Raising a lower bound with batches of operators: 6 electrons in 5 orbitals of cytosine with the three bonds at N1 each 24° out of plane

Cytosine (C₄H₅N₃O, SMILES Nc1cc[nH]c(=O)n1, with its heavy atoms numbered from the left), with the three bonds at N1 each 24° out of plane. Bond lengths in Å: C3–C4 1.35; C2–N8 1.31. We keep 6 electrons in 5 localized RHF/6-31G orbitals, and freeze the other 52. Filled in the mean field: 1 = sp(N1), 2 = π(C2–N8), 3 = π(C3–C4). Empty: 4 = π*(C3–C4), 5 = π*(C2–N8).

Let a_p and b_p remove an up and a down electron from orbital p, and E_pq = a_p†a_q + b_p†b_q. Then H = Σ h_pq E_pq + ½ Σ (pq|rs) (E_pq E_rs − δ_qr E_ps) is defined by these rounded integrals, with h_pq = h_qp and (pq|rs) = (qp|rs) = (rs|pq). Any others are set to zero. That can drop small repulsion integrals, apart from their mean field, which we add to h. With that and the rounding, this H is only a model of the active space. Energies are in millihartree.
h11 = −2071, h22 = −1895, h33 = −1729, h44 = −1260, h55 = −1644, h12 = 68, h13 = 58, h14 = −25, h15 = −9, h23 = −116, h24 = 29, h25 = −67, h34 = −120, h35 = −87, h45 = −53
(11|11) = 689, (11|22) = 233, (11|33) = 195, (11|44) = 165, (11|55) = 332, (22|22) = 495, (22|33) = 232, (22|44) = 216, (22|55) = 411, (33|33) = 434, (33|44) = 413, (33|55) = 298, (44|44) = 479, (44|55) = 249, (55|55) = 493
(12|12) = 6, (15|15) = 46, (23|23) = 10, (24|24) = 10, (25|25) = 98, (34|34) = 107, (35|35) = 39, (45|45) = 15
(11|13) = −7, (11|14) = 25, (11|15) = 112, (11|23) = 22, (11|24) = −7, (11|25) = 42, (11|34) = 29, (11|35) = 32, (11|45) = 4, (22|12) = 11, (22|13) = −12, (22|15) = −42, (22|23) = 15, (22|24) = −38, (22|25) = −74, (22|34) = 14, (22|35) = 43, (22|45) = 20, (33|12) = −11, (33|13) = 9, (33|15) = −25, (33|24) = 18, (33|25) = 38, (33|34) = 35, (33|35) = −45, (33|45) = −35, (44|12) = −7, (44|13) = 13, (44|14) = −10, (44|15) = −21, (44|23) = −19, (44|24) = 31, (44|25) = 19, (44|34) = −43, (44|35) = −47, (44|45) = −19, (55|12) = −14, (55|13) = −17, (55|14) = 5, (55|15) = −36, (55|23) = 37, (55|24) = −20, (55|25) = 40, (55|34) = 47, (55|35) = 56
(12|15) = 5, (12|23) = −5, (12|25) = −22, (12|35) = −4, (13|23) = −4, (13|25) = −4, (13|35) = −9, (14|15) = 6, (14|25) = 4, (14|34) = 9, (15|23) = −4, (15|35) = −7, (23|25) = 18, (23|34) = 15, (23|35) = 14, (24|25) = 17, (24|34) = −15, (24|35) = −7, (25|34) = 12, (25|35) = 13, (25|45) = −14, (34|35) = −11, (34|45) = −27, (35|45) = 15

E₀ is the lowest energy of this finite-basis H for 6 electrons with total spin 0. ⟨H⟩ is linear in the moments γ_pq = ⟨E_pq⟩ and Γ(pq|rs) = ⟨E_pq E_rs⟩ − δ_qr γ_ps, the spin-free one- and two-electron reduced density matrices (RDMs). As H is real, we can take the state to be real, with γ_pq = γ_qp and Γ(pq|rs) = Γ(rs|pq) = Γ(qp|sr). Minimizing ⟨H⟩ over all values of the moments that meet a chosen set of necessary conditions is a semidefinite program, and gives a lower bound (the variational 2-RDM method, or bootstrap).

Our operators are the excitations E_pq, the triplet excitations M_pq = √6 b_p†a_q, the singlet pairs S_pq = b_q a_p + b_p a_q, the triplet pairs T_pq = √6 a_q a_p, the hole pairs S† and T†, and c_p = √2 a_p and c†. The square roots only clear fractions. Averaging a state over all directions of its spin leaves γ and Γ unchanged, so we always do so, for trial states too. Then γ and Γ determine the averages of our operators' products.

The N-representability conditions that we impose are:
- Sum rules, two for the number of electrons and one for the total spin: Σ γ_pp = 6, Σ_r Γ(pq|rr) = 5γ_pq and Σ_r Γ(pr|rq) = −γ_pq.
- Box bounds: 0 ≤ γ_pp ≤ 2, 0 ≤ Γ(pp|qq) ≤ 4, and any other γ is within ±1 and Γ within ±2.
- ⟨A†A⟩ ≥ 0 for each single operator A above.
- The square O†O has ⟨O†O⟩ ≥ 0 for every real combination O of the operators in a chosen basis, so that their moment matrix ⟨A†B⟩ is positive semidefinite. It has a block for each type of operator, and the constant 1 counts as type E. Complete blocks give the P (S, T), Q (S†, T†) and G (E, M) conditions.

This H is small enough to diagonalize, so we do that first. To make a trial state, we take the main kets of the exact lowest state, and optimize and round their amplitudes. This trial state, which we don't normalize, gives an upper bound. In its kets, pq creates the singlet pair a_p†b_q† + a_q†b_p†, and pp creates a_p†b_p†.
ψ = 500|11 22 33⟩ − 71|11 22 44⟩ − 54|11 33 55⟩ − 17|11 33 45⟩ − 16|11 23 44⟩ − 15|11 22 34⟩ + 15|11 25 33⟩ − 15|22 33 55⟩ − 12|11 22 55⟩ + 10|11 24 33⟩ + 9|11 24 35⟩ + 9|11 44 55⟩ + 8|11 23 55⟩ − 8|11 33 44⟩ + 7|13 22 44⟩ − 6|11 22 35⟩ − 4|11 25 44⟩ + 4|11 34 55⟩ + 3|11 22 45⟩ − 3|11 25 34⟩ + 3|12 33 55⟩ − 3|22 33 45⟩ − 2|14 25 33⟩
Its energy is U ≈ −7196.700, and its correlation energy, counted from its first ket, is 33. The orbitals hold 2.00, 1.96, 1.95, 0.05 and 0.03 electrons, each rounded separately. By the gap we mean U minus the lower bound, and by a gain or loss a rise or fall of the lower bound. We also solve with complete blocks beforehand, and use that bound and E₀ to judge our progress and decide when to stop.

We start with these operators in the basis:
Complete blocks: E, M
The bound is then −7208.52.

For a large molecule, one solve for each operator is too slow, so here we add batches of up to 5. A candidate is an operator or small group that would give its block a negative eigenvalue at the minimizer, and its square is that of the lowest eigenvector. In each round we shortlist up to 80 candidates, by cheap estimates that use ψ. Choices are made before rounding, and ties or very near ties are broken arbitrarily. Gains, losses and computed bounds follow from the rounded gaps, so a very small gain or loss shows as zero. Moments, matrix entries, weights and other diagnostics are each rounded from unrounded values, so they can disagree in the last digits, or show as zero when small. Numbers are computed in floating point unless they are called proved. Proved bounds are rounded outwards, and the windows between them come from the printed numbers, as do percentages. By the minimizer we mean the optimal moments, taken near their analytic centre if they aren't unique.

If a square averages to −v at the minimizer, forcing it up to zero should raise the bound by about kv²/2, where k is its stiffness. A new operator often gains more than that, since it allows other squares too. One extra solve gives the stiffness of every square: 1/k = gᵀ(∇²Φ)⁻¹g, where g is the gradient of that average with respect to the independent moments, and Φ = −μ Σ log det is the interior-point solver's barrier, summed over the blocks and scalar inequalities, at the central path's point with μ = gap/200.

Candidates can overlap, if they push the minimizer the same way. With C_ij = g_iᵀ(∇²Φ)⁻¹g_j, the overlap of two is C_ij/√(C_ii C_jj), and a batch's joint estimate is the maximum of w·v − wᵀCw/2 over weights w ≥ 0. We fill batches in several ways: by violation per operator, by estimate per operator, by whatever adds most to the joint estimate per operator, and by estimate within each of the two most promising blocks, if that gives a full batch that is new. To offset the factors √6, we divide the violations in blocks M, T and T† by 3 before comparing them. We then solve again for each batch and keep the best. The gains of single candidates and pairs are shown only for comparison, and the pairs are mostly those with the lowest and highest overlaps.

The dual solution is a certificate: it writes ⟨H⟩ as the bound plus nonnegative terms, such as weighted squares. A term's slack is its value in ψ, so the slacks add up to the gap and show where the bound, or ψ, falls short. In a tight certificate, an operator's square can therefore have a large weight only if the operator nearly annihilates ψ. A certificate's split into squares isn't unique, so squares that we quote in different places can come from different splits.

Round 1. The gap is 11.82.
The candidates in any of the batches:
add | lowest eigenvector of the enlarged matrix | eigenvalue −v | eigenvector's square in ψ | k | kv²/2 | gain
S33, S44, S55 | 0.8 S44 + 0.6 S55 + 0.2 S33 | −0.072 | 0.057 | 280 | 0.73 | 1.05
S11†, S55† | S11† + 0.08 S55† | −0.026 | 0.011 | 4600 | 1.6 | 2.09
S22†, S33†, S44†, S55† | 0.7 S22† + 0.7 S33† + 0.2 S55† + 0.2 S44† | −0.19 | 0.056 | 89 | 1.6 | 2.73
Some pairs of them:
one | other | overlap | gain from both
S33, S44, S55 | S11†, S55† | −0.06 | 3.26
S33, S44, S55 | S22†, S33†, S44†, S55† | 0.33 | 2.91
The batches:
filled by | candidates | sum of estimates | joint estimate | gain
most violated | S22†, S33†, S44†, S55† | 1.6 | 1.6 | 2.73
highest estimates | S11†, S55†; S33, S44, S55 | 2.33 | 2.4 | 3.26
best joint estimate | S11†, S55†; S33, S44, S55 | 2.33 | 2.4 | 3.26
We keep S33, S44, S55, S11† and S55†. To see why S44 and S33 go together, note that S44|11 22 44⟩ = S33|11 22 33⟩. These kets have amplitudes −71 and 500 in ψ, so they cancel in S44 + 0.14 S33. Its square averages to 0.011 in ψ, against 0.089 for S44 alone. The new certificate has S33 in the square of S44 + 0.45 S55 + 0.2 S33, with weight 32, and its cross terms with S33 supply 26 of the coefficient 107 of Γ(34|34) in ⟨H⟩.

Round 2. The gap is 8.56.
Slack in each block or other part of the certificate, leaving out any that rounds to zero: single operators 0.2, E 4.6, M 2.4, S 1.1, S† 0.3.
Terms with most slack, taking at most one from each block: the square of E44 − 0.97 E35 + 0.93 E33 − 0.91 E22 + … with weight 59 has 1.6; the square of S44 + 0.45 S55 + 0.2 S33 with weight 32 has 1.1.
The candidates in any of the batches:
add | eigenvector | −v | in ψ | k | kv²/2 | gain
S22 | 0.7 S55 + 0.7 S44 + 0.2 S33 + 0.1 S22 | −0.071 | 0.031 | 340 | 0.86 | 1.16
S23 | 0.9 S44 + 0.3 S55 + 0.2 S33 − 0.05 S23 | −0.0055 | 0.019 | 8900 | 0.13 | 0.22
S24 | 0.8 S44 + 0.4 S55 + 0.4 S24 + 0.2 S33 | −0.0077 | 0.027 | 3600 | 0.11 | 0.21
S25 | 0.7 S44 + 0.6 S25 + 0.4 S55 + 0.2 S33 | −0.017 | 0.015 | 1200 | 0.17 | 0.26
S45 | 0.8 S44 + 0.4 S55 − 0.4 S45 + 0.2 S33 | −0.0055 | 0.020 | 8500 | 0.13 | 0.22
S15† | 0.7 S15† + 0.7 S11† + 0.03 S55† | −0.014 | 0.0005 | 5900 | 0.58 | 0.77
S22† | 0.8 S22† + 0.6 S11† + 0.1 S55† | −0.030 | 0.012 | 630 | 0.28 | 0.65
S22†, S33†, S44† | 0.7 S22† + 0.7 S33† + 0.2 S55† + 0.1 S44† + … | −0.12 | 0.030 | 120 | 0.86 | 1.97
S45† | S11† + 0.07 S45† + 0.05 S55† | −0.0095 | 0.0076 | 2700 | 0.12 | 0.37
Some pairs of them:
one | other | overlap | gain from both
S22 | S22†, S33†, S44† | 0.68 | 2.30
S23 | S22†, S33†, S44† | −0.28 | 2.25
S23 | S45† | 0.02 | 0.57
S24 | S25 | 0.56 | 0.35
The batches:
filled by | candidates | sum of estimates | joint estimate | gain
most violated | S22; S22†, S33†, S44†; S25 | 1.89 | 1.3 | 2.40
highest estimates | S22; S15†; S22†, S33†, S44† | 2.30 | 1.6 | 2.93
best joint estimate | S22; S15†; S23; S25; S22† | 2.02 | 2.3 | 2.95
block S only | S22; S25; S23; S45; S24 | 1.40 | 1.5 | 1.66
block S† only | S15†; S22†, S33†, S44†; S45† | 1.56 | 1.5 | 3.26
We keep S15†, S22†, S33†, S44† and S45†. Note that S33†|11 22 44⟩ = S44†|11 22 33⟩. These kets have amplitudes −71 and 500 in ψ, so they cancel in S33† + 0.14 S44†. Its square averages to 0.0028 in ψ, against 0.081 for S33† alone. The new certificate has S44† in the square of S33† + 0.25 S22† + 0.16 S44† + 0.1 S55† + …, with weight 53, and its cross terms with S44† supply 33 of the coefficient 107 of Γ(34|34) in ⟨H⟩.

Round 3. The gap is 5.30.
Slack by part: E 2.4, M 1.8, S 0.3, S† 0.8.
The off-diagonal moments that lower the minimizer's energy most, relative to ψ, are Γ(35|35) = −0.15 (−0.05 in ψ; coefficient 39 in ⟨H⟩, counting every term with this moment), γ35 = −0.001 (−0.021 in ψ; coefficient −174 in ⟨H⟩), Γ(33|35) = 0.000 (−0.022 in ψ; coefficient −90 in ⟨H⟩) and Γ(34|34) = −0.294 (−0.276 in ψ; coefficient 107 in ⟨H⟩).
The candidates in any of the batches:
add | eigenvector | −v | in ψ | k | kv²/2 | gain
S22 | 0.8 S55 + 0.6 S44 + 0.2 S33 + 0.1 S22 | −0.025 | 0.011 | 1700 | 0.53 | 0.41
S23 | 0.9 S44 + 0.3 S55 + 0.2 S33 − 0.07 S23 | −0.0084 | 0.015 | 5300 | 0.19 | 0.18
S25 | 0.7 S44 + 0.6 S25 + 0.4 S55 + 0.1 S33 | −0.013 | 0.012 | 1800 | 0.15 | 0.15
S35 | 0.9 S44 + 0.4 S55 − 0.3 S35 + 0.2 S33 | −0.0020 | 0.022 | 7200 | 0.01 | 0.03
S45 | 0.8 S44 + 0.4 S55 − 0.4 S45 + 0.2 S33 | −0.0064 | 0.015 | 5000 | 0.10 | 0.12
S13† | 0.7 S13† − 0.7 S22† − 0.1 S11† − 0.1 S33† + … | −0.0092 | 0.0021 | 2000 | 0.08 | 0.16
S23† | 0.7 S11† + 0.6 S23† + 0.3 S22† − 0.2 S33† + … | −0.010 | 0.0008 | 2200 | 0.11 | 0.33
S34† | 0.7 S22† + 0.6 S34† + 0.2 S11† + 0.1 S33† + … | −0.014 | 0.0020 | 970 | 0.10 | 0.19
T12†, T13† | 0.8 T12† − 0.6 T13† | −0.0020 | 0.00006 | 3900 | 0.01 | 0.02
T24†, T25†, T35† | 0.9 T25† + 0.3 T24† + 0.3 T35† | −0.014 | 0.0042 | 6000 | 0.59 | 0.78
Some pairs of them:
one | other | overlap | gain from both
S22 | S45 | 0.62 | 0.42
S22 | T24†, T25†, T35† | −0.18 | 1.18
S25 | S13† | −0.03 | 0.28
S23† | T12†, T13† | 0.56 | 0.33
The batches:
filled by | candidates | sum of estimates | joint estimate | gain
most violated | S22; S34†; S25; S23†; S13† | 0.97 | 0.93 | 1.10
highest estimates | S22; T24†, T25†, T35†; S23 | 1.31 | 1.4 | 1.23
best joint estimate | S22; T24†, T25†, T35†; S13† | 1.20 | 1.5 | 1.34
block S only | S22; S23; S25; S45; S35 | 0.98 | 0.66 | 0.70
block T† only | T24†, T25†, T35†; T12†, T13† | 0.60 | 0.63 | 0.79
We keep S22, S13†, T24†, T25† and T35†. Note that S55|11 33 55⟩ = S22|11 22 33⟩. These kets have amplitudes −54 and 500 in ψ, so they cancel in S55 + 0.11 S22. Its square averages to 0.0082 in ψ, against 0.054 for S55 alone. The new certificate has S22 in the square of S55 + 0.65 S44 + 0.16 S33 + 0.11 S22, with weight 16, and its cross terms with S22 supply 4.8 of the coefficient 10 of Γ(24|24) in ⟨H⟩.

Round 4. The gap is 3.96.
Slack by part: E 1.77, M 1.19, S 0.20, S† 0.48, T† 0.32.
Terms with most slack: the square of E34 + 0.94 E25 + 0.41 E33 − 0.38 E35 + … with weight 68 has 0.6; the square of M34 + 0.7 M45 − 0.62 M22 − 0.59 M24 + … with weight 13 has 0.6; the square of S11† + 0.92 S33† + 0.38 S15† + 0.26 S22† + … with weight 42 has 0.37.
Off the diagonal, the energy is lowered most by γ35 = −0.003 (−0.021 in ψ; coefficient −174 in ⟨H⟩), Γ(35|35) = −0.12 (−0.05 in ψ; coefficient 39 in ⟨H⟩) and Γ(33|35) = −0.002 (−0.022 in ψ; coefficient −90 in ⟨H⟩).
The candidates in any of the batches:
add | eigenvector | −v | in ψ | k | kv²/2 | gain
S11 | 0.9 S55 + 0.4 S44 + 0.1 S33 + 0.03 S11 + … | −0.0039 | 0.0065 | 14000 | 0.11 | 0.09
S13 | 0.8 S55 + 0.6 S44 + 0.1 S33 + 0.014 S13 + … | −0.00037 | 0.0077 | 22000 | <0.01 | 0.01
S23 | 0.8 S44 + 0.5 S55 + 0.2 S33 − 0.06 S23 + … | −0.0028 | 0.0062 | 6800 | 0.03 | 0.04
S25 | 0.6 S44 + 0.6 S25 + 0.5 S55 + 0.1 S33 + … | −0.0050 | 0.0061 | 2200 | 0.03 | 0.05
S34 | 0.7 S55 + 0.7 S34 + 0.09 S22 + 0.07 S33 + … | −0.010 | 0.0083 | 1000 | 0.05 | 0.07
S23† | 0.6 S11† + 0.5 S23† + 0.4 S22† − 0.4 S33† + … | −0.0043 | 0.0013 | 3500 | 0.03 | 0.09
S24†, S35† | 0.6 S24† − 0.5 S22† − 0.5 S35† − 0.3 S11† + … | −0.015 | 0.0092 | 1600 | 0.18 | 0.32
S25† | 0.7 S33† + 0.6 S25† − 0.4 S22† − 0.2 S11† + … | −0.0072 | 0.0039 | 1800 | 0.05 | 0.12
S34† | 0.7 S34† + 0.6 S22† + 0.4 S11† + 0.2 S33† + … | −0.012 | 0.0024 | 550 | 0.04 | 0.09
T34† | 0.8 T25† − 0.5 T34† + 0.3 T24† + 0.2 T35† | −0.0063 | 0.0019 | 1700 | 0.03 | 0.07
Some pairs of them:
one | other | overlap | gain from both
S11 | S13 | 0.65 | 0.10
S13 | S23 | 0.45 | 0.06
S23 | T34† | −0.22 | 0.13
S34 | S24†, S35† | 0.09 | 0.34
The batches:
filled by | candidates | sum of estimates | joint estimate | gain
most violated | S34†; S34; S24†, S35†; S25† | 0.32 | 0.24 | 0.68
highest estimates | S11; S24†, S35†; S34; S25† | 0.39 | 0.32 | 0.69
best joint estimate | S11; S24†, S35†; S23†; T34† | 0.35 | 0.38 | 0.63
block S† only | S24†, S35†; S25†; S34†; S23† | 0.30 | 0.28 | 0.78
block S only | S11; S34; S25; S23; S13 | 0.22 | 0.18 | 0.29
We keep S23†, S24†, S25†, S34† and S35†. Since S35† puts an electron into the nearly full π(C3–C4), it nearly annihilates ψ, and its square averages to only 0.047 there. The new certificate has S35† in the square of S15† − 0.67 S35† − 0.58 S25† − 0.35 S23† + …, with weight 43, and its cross terms with S35† supply 20 of the coefficient 76 of Γ(25|33) in ⟨H⟩.

Round 5. The gap is 3.18.
The candidates in any of the batches:
add | eigenvector | −v | in ψ | k | kv²/2 | gain
S11 | 0.9 S55 + 0.4 S44 + 0.1 S33 + 0.03 S11 + … | −0.0034 | 0.0050 | 21000 | 0.12 | 0.09
S23 | 0.7 S44 + 0.6 S55 + 0.1 S33 − 0.04 S23 + … | −0.0014 | 0.0056 | 14000 | 0.01 | 0.03
S24, S35, S45 | 0.6 S35 + 0.4 S55 + 0.4 S45 − 0.4 S24 + … | −0.0053 | 0.0088 | 6800 | 0.10 | 0.12
S12† | 0.7 S12† − 0.5 S34† + 0.4 S33† − 0.2 S23† + … | −0.0052 | 0.0018 | 970 | 0.01 | 0.05
S14† | 0.6 S14† + 0.5 S11† + 0.4 S25† + 0.3 S22† + … | −0.00066 | 0.0019 | 15000 | <0.01 | 0.02
T14† | 0.7 T25† + 0.6 T14† + 0.2 T24† + 0.2 T35† | −0.0013 | 0.0043 | 3700 | <0.01 | 0.01
T15† | 0.8 T15† + 0.5 T25† + 0.2 T24† + 0.05 T35† | −0.00066 | 0.0012 | 14000 | <0.01 | 0.01
T23† | 0.9 T25† + 0.3 T24† + 0.2 T35† − 0.1 T23† | −0.00053 | 0.0036 | 58000 | 0.01 | 0.03
T34† | 0.7 T25† − 0.6 T34† + 0.3 T24† + 0.2 T35† | −0.0094 | 0.0018 | 2400 | 0.11 | 0.13
T45† | 0.9 T25† + 0.3 T24† + 0.2 T35† + 0.009 T45† | −0.00043 | 0.0034 | 98000 | 0.01 | 0.03
Some pairs of them:
one | other | overlap | gain from both
S11 | S23 | 0.41 | 0.09
S23 | S24, S35, S45 | −0.29 | 0.18
S24, S35, S45 | S12† | −0.06 | 0.17
T23† | T45† | 0.26 | 0.06
The batches:
filled by | candidates | sum of estimates | joint estimate | gain
most violated | S12†; S11; T34†; S23; S14† | 0.25 | 0.28 | 0.30
highest estimates | S11; T34†; S24, S35, S45 | 0.33 | 0.36 | 0.37
best joint estimate | S11; T34†; S24, S35, S45 | 0.33 | 0.36 | 0.37
block S only | S11; S24, S35, S45; S23 | 0.23 | 0.23 | 0.29
block T† only | T34†; T45†; T23†; T14†; T15† | 0.13 | 0.13 | 0.23
We keep S11, S24, S35, S45 and T34†. The new certificate has S11 in the square of S55 + 0.33 S35 + 0.29 S45 + 0.04 S11 + …, with weight 42.

With 25 operators added, the bound is −7199.507 and the gap is 2.807. We stop here, because little is left to gain in this way.

To judge what completing one block would gain, we can add up kv²/2 over the negative eigenvectors that it would have at the last minimizer:
block | lowest eigenvalue | Σ kv²/2 | gain
S | −0.0042 | 0.10 | 0.326
S† | −0.0079 | 0.040 | 0.116
T | −0.0015 | 0.016 | 0.027
T† | −0.0050 | 0.083 | 0.147
Completing every block, which gives all of P, Q and G, would leave a gap of 2.352. Adding the T1 and T2 conditions as well, ⟨O†O + OO†⟩ ≥ 0 for every cubic O, would leave 0.239.

The sum-of-squares certificate for the conditions that we chose, rounded to rational numbers and verified in exact arithmetic, proves E₀ ≥ −7199.507. These are some of its main squares:
weight | operator | slack
194 | E44 + 0.9 E33 − 0.38 E34 − 2.05 + … | 0.36
97 | E25 − 0.36 E12 + 0.26 E35 − 0.22 + … | 0.16
75 | E34 − 0.65 E35 − 0.2 E54 + 0.18 E23 + … | 0.23
50 | S33† + 0.26 S34† − 0.19 S23† + 0.15 S44† + … | 0.14
43 | S55 + 0.29 S35 + 0.27 S45 + 0.22 S44 + … | 0.19
35 | M34 + 0.3 M45 − 0.24 M35 + 0.23 M55 + … | 0.30
The sum E33 + E44 counts the electrons in π(C3–C4) and π*(C3–C4) together, and that number fluctuates much less than its parts: its variance is 0.0094 in ψ, against 0.093 for E44 alone.

With the trial state, we have proved −7199.507 ≤ E₀ ≤ −7196.699, a window of 2.808, or 8.5% of ψ's correlation energy. Our earlier diagonalization gave E₀ ≈ −7196.939, so the lower bound is off by 2.568 and the upper by 0.240.